Conserved strings in an Ising–XXZ model on a star with five arms

Each site has a spin ½ with Pauli matrices X, Y, Z, and a string is a product of these. Find the lowest eigenvalue E₀, and the next, of
  (a) H = Z₁Z₂ + Z₁Z₃ + Z₁Z₄ + Z₁Z₅ + Z₁Z₆ + 2X₁X₅ + 2Y₁Y₅
  (b) H = −3Z₁Z₂ − 3Z₁Z₃ − 3Z₁Z₄ − 3Z₁Z₅ − 3Z₁Z₆ + 4X₁X₅ + 4Y₁Y₅
  (c) H = −Z₁Z₂ − 3Z₁Z₃ − Z₁Z₄ − 3Z₁Z₅ − 3Z₁Z₆ + X₁X₆ + Y₁Y₆

Lower bounds are rounded down. Percentages come from the rounded numbers as printed.

(a) A sum Σ aP of mutually anticommuting strings squares to Σ a², so it is at least −√(Σ a²). Splitting the terms into such groups,
  Z₁Z₄ + 2X₁X₅ ≥ −√(1 + 4) = −√5
  2Y₁Y₅ + Z₁Z₆ ≥ −√(4 + 1) = −√5
  Z₁Z₂ + Z₁Z₃ + Z₁Z₅ ≥ −3 (term by term)
and E₀ ≥ −3 − 2√5 ≥ −7.4722.

The independent strings q₁ = Z₂Z₃, q₂ = Z₂Z₄, q₃ = Z₁Z₅ and q₄ = Z₂Z₆ commute with each other and with every term, so each can be set to ±1. Since Z₁Z₃ = q₁·Z₁Z₂, Z₁Z₄ = q₂·Z₁Z₂, Z₁Z₆ = q₄·Z₁Z₂, Y₁Y₅ = −q₃·X₁X₅, Z₁Z₅ = q₃,
  H = q₃ + (1 + q₁ + q₂ + q₄)Z₁Z₂ + (2 − 2q₃)X₁X₅.
Here Z₁Z₂ and X₁X₅ anticommute. In a sector their sum is traceless, and gives a square root with either sign.

Each row is a sector. Its lowest level is the constant, if any, minus the length of each vector of coefficients.
q₁ q₂ q₃ q₄ | constant | coefficients of Z₁Z₂, X₁X₅ | lowest level
+ + + + | 1 | (4, 0) | −3
+ + + − | 1 | (2, 0) | −1
+ + − + | −1 | (4, 4) | −1 − 4√2 ≈ −6.657
+ + − − | −1 | (2, 4) | −1 − 2√5 ≈ −5.472
+ − + + | 1 | (2, 0) | −1
+ − + − | 1 | (0, 0) | 1
+ − − + | −1 | (2, 4) | −1 − 2√5 ≈ −5.472
+ − − − | −1 | (0, 4) | −5
− + + + | 1 | (2, 0) | −1
− + + − | 1 | (0, 0) | 1
− + − + | −1 | (2, 4) | −1 − 2√5 ≈ −5.472
− + − − | −1 | (0, 4) | −5
− − + + | 1 | (0, 0) | 1
− − + − | 1 | (−2, 0) | −1
− − − + | −1 | (0, 4) | −5
− − − − | −1 | (−2, 4) | −1 − 2√5 ≈ −5.472

Each choice of the q's and of the roots' signs holds two states. So E₀ = −1 − 4√2 ≈ −6.6569, with two states. The next level is −1 − 2√5, and the gap is 4√2 − 2√5 ≈ 1.1847. The first bound was 12% too low.

(b) Grouping the terms,
  −3Z₁Z₄ + 4X₁X₅ ≥ −√(9 + 16) = −5
  4Y₁Y₅ − 3Z₁Z₆ ≥ −√(16 + 9) = −5
  −3Z₁Z₂ − 3Z₁Z₃ − 3Z₁Z₅ ≥ −9 (term by term)
and E₀ ≥ −19.

As before,
  H = −3q₃ + (−3 − 3q₁ − 3q₂ − 3q₄)Z₁Z₂ + (4 − 4q₃)X₁X₅.

q₁ q₂ q₃ q₄ | constant | coefficients of Z₁Z₂, X₁X₅ | lowest level
+ + + + | −3 | (−12, 0) | −15
+ + + − | −3 | (−6, 0) | −9
+ + − + | 3 | (−12, 8) | 3 − 4√13 ≈ −11.422
+ + − − | 3 | (−6, 8) | −7
+ − + + | −3 | (−6, 0) | −9
+ − + − | −3 | (0, 0) | −3
+ − − + | 3 | (−6, 8) | −7
+ − − − | 3 | (0, 8) | −5
− + + + | −3 | (−6, 0) | −9
− + + − | −3 | (0, 0) | −3
− + − + | 3 | (−6, 8) | −7
− + − − | 3 | (0, 8) | −5
− − + + | −3 | (0, 0) | −3
− − + − | −3 | (6, 0) | −9
− − − + | 3 | (0, 8) | −5
− − − − | 3 | (6, 8) | −7

Each choice of the q's and of the roots' signs holds two states. So E₀ = −15, with two states. The next level is 3 − 4√13, and the gap is 18 − 4√13 ≈ 3.5778. The first bound was 27% too low.

(c) Grouping the terms,
  −3Z₁Z₃ + X₁X₆ ≥ −√(9 + 1) = −√10
  −3Z₁Z₅ + Y₁Y₆ ≥ −√(9 + 1) = −√10
  −Z₁Z₂ − Z₁Z₄ − 3Z₁Z₆ ≥ −5 (term by term)
and E₀ ≥ −5 − 2√10 ≥ −11.3246.

The independent strings q₁ = Z₂Z₃, q₂ = Z₂Z₄, q₃ = Z₂Z₅ and q₄ = Z₁Z₆ commute with each other and with every term, so each can be set to ±1. Since Z₁Z₃ = q₁·Z₁Z₂, Z₁Z₄ = q₂·Z₁Z₂, Z₁Z₅ = q₃·Z₁Z₂, Y₁Y₆ = −q₄·X₁X₆, Z₁Z₆ = q₄,
  H = −3q₄ + (−1 − 3q₁ − q₂ − 3q₃)Z₁Z₂ + (1 − q₄)X₁X₆.
Here Z₁Z₂ and X₁X₆ anticommute. In a sector their sum is traceless, and gives a square root with either sign.

q₁ q₂ q₃ q₄ | constant | coefficients of Z₁Z₂, X₁X₆ | lowest level
+ + + + | −3 | (−8, 0) | −11
+ + + − | 3 | (−8, 2) | 3 − 2√17 ≈ −5.246
+ + − + | −3 | (−2, 0) | −5
+ + − − | 3 | (−2, 2) | 3 − 2√2 ≈ 0.172
+ − + + | −3 | (−6, 0) | −9
+ − + − | 3 | (−6, 2) | 3 − 2√10 ≈ −3.325
+ − − + | −3 | (0, 0) | −3
+ − − − | 3 | (0, 2) | 1
− + + + | −3 | (−2, 0) | −5
− + + − | 3 | (−2, 2) | 3 − 2√2 ≈ 0.172
− + − + | −3 | (4, 0) | −7
− + − − | 3 | (4, 2) | 3 − 2√5 ≈ −1.472
− − + + | −3 | (0, 0) | −3
− − + − | 3 | (0, 2) | 1
− − − + | −3 | (6, 0) | −9
− − − − | 3 | (6, 2) | 3 − 2√10 ≈ −3.325

Each choice of the q's and of the roots' signs holds two states. So E₀ = −11, with two states. The next level is −9, and the gap is 2. The first bound was 3.0% too low.